Stacking of close-packed layers, with J₁, J₂, J₄ and K

An infinite stack of close-packed layers has each layer in position A, B or C, unlike the one below. Let σᵢ = +1 if the step to layer i is A→B, B→C or C→A, and −1 otherwise. The energy is the sum over i of w = −J₁σᵢ₋₁σᵢ − J₂σᵢ₋₂σᵢ − J₄σᵢ₋₄σᵢ − Kσᵢ₋₄σᵢ₋₃σᵢ₋₁σᵢ. Bound the least energy per layer, E₀, over all sequences, for (J₁, J₂, J₄, K) = (−2, −1, −3, 2) and (6, −2, 1, 3).

Call a layer h if its two neighbours have the same position, and c otherwise. Then σ changes sign exactly at the h layers, so the letters fix every term. A sequence is a walk v → v′ on 8 states, the last three symbols, and w(x) is the cost of appending x. For any function u, u(v′) − u(v) telescopes, so E₀ ≥ min [w + u(v′) − u(v)] over all steps. Any cycle's mean cost is an upper bound, and the best u reaches the minimum mean cycle.

For (−2, −1, −3, 2), no step is cheaper than appending h to hhc, so E₀ ≥ −2 − 1 − 3 − 2 = −8. Let fₖ(v) = min [w + fₖ₋₁(v′)], with f₀ = 0, be the least cost of k steps from v.

v | w(c) | w(h) | f₁ | f₂ | f₃ | f₄
ccc | 4 | −4 | −4 | −8 | −10 | −12
cch | −4 | 4 | −4 | −6 | −8 | −12
chc | −2 | 2 | −2 | −4 | −8 | −10
chh | 2 | −2 | −2 | −6 | −12 | −16
hcc | 2 | −2 | −2 | −6 | −8 | −10
hch | 6 | −6 | −6 | −8 | −12 | −18
hhc | 8 | −8 | −8 | −14 | −16 | −20
hhh | 0 | 0 | 0 | −8 | −14 | −16

Cutting the walk into free pieces of k steps gives E₀ ≥ min fₖ/k = −8, −7, −16/3, −5. Karp's algorithm finds the cycle (chh) = 9R, which gives E₀ ≤ −4, leaving gaps of 50%, 38%, 17%, 13%. Gaps are relative to the full range of the energy per layer, from the minimum to the maximum mean cycle, 8. Take u = min [fₖ + 4k] over k = 0 to 4. Then no excess Δ = w + u(v′) − u(v) + 4 is negative:

v | u | Δ(c) | Δ(h)
ccc | 0 | 8 | 0
cch | 0 | 0 | 8
chc | 0 | 2 | 4
chh | 0 | 0 | 0
hcc | 0 | 6 | 2
hch | −2 | 12 | 0
hhc | −6 | 18 | 0
hhh | −2 | 0 | 4

Δ vanishes along chh → hhc → hch → chh, which repeats (chh), the polytype 9R with layers ABCBCACAB, so E₀ = (J₁ + J₂ + J₄ − 3K)/3 = −4. Other cycles, such as (chhh) = 8H, have no excess either. In all, 5 steps on 4 states lie on such cycles. The largest eigenvalue of their adjacency matrix is the root 1.2207 of x⁴ − x − 1, whose logarithm, 0.199, is the residual entropy per layer. Now vary J₂ alone. As E₀ is concave, certificates at the crossings and limits (not shown) prove the whole table.

a ground state | E₀ | range
(ch) = 4H | 5 + J₂ | J₂ ≤ −13
(chh) = 9R | (J₂ − 11)/3 | −13 ≤ J₂ ≤ −1
(chhh) = 8H | −4 | −1 ≤ J₂ ≤ 3
(h) = 2H | −1 − J₂ | J₂ ≥ 3

For (6, −2, 1, 3), no step is cheaper than appending c to chh, so E₀ ≥ −6 − 2 − 1 − 3 = −12.

v | w(c) | w(h) | f₁ | f₂ | f₃ | f₄
ccc | −8 | 8 | −8 | −16 | −24 | −32
cch | −10 | 10 | −10 | −16 | −16 | −26
chc | −6 | 6 | −6 | −6 | −16 | −22
chh | −12 | 12 | −12 | −14 | −16 | −24
hcc | 0 | 0 | 0 | −10 | −16 | −24
hch | −6 | 6 | −6 | −12 | −12 | −22
hhc | −2 | 2 | −2 | −4 | −12 | −18
hhh | −4 | 4 | −4 | −6 | −8 | −16

So E₀ ≥ min fₖ/k = −12, −8, −8, −8. Karp's algorithm finds the cycle (c) = 3C, which gives E₀ ≤ −8, leaving gaps of 33%, 0, 0, 0. Gaps are relative to the full range, 12. Take u = min [fₖ + 8k] over k = 0 to 4. Then no excess Δ = w + u(v′) − u(v) + 8 is negative:

v | u | Δ(c) | Δ(h)
ccc | 0 | 0 | 14
cch | −2 | 0 | 16
chc | 0 | 2 | 14
chh | −4 | 0 | 24
hcc | 0 | 8 | 6
hch | 0 | 2 | 10
hhc | 0 | 6 | 10
hhh | 0 | 4 | 12

Δ vanishes along ccc → ccc, which repeats (c), the polytype 3C with layers ABC, so E₀ = −J₁ − J₂ − J₄ − K = −8. No other cycle ties. A cheapest fault, …(c) hccc (c)…, pays 14 on ccc → cch, 2 on chc → hcc and 8 on hcc → ccc, or 24 in all. Now vary J₂ alone.

a ground state | E₀ | range
(ch) = 4H | 2 + J₂ | J₂ ≤ −10
(cch) = 6H | (J₂ − 14)/3 | −10 ≤ J₂ ≤ −4
(c) = 3C | −10 − J₂ | J₂ ≥ −4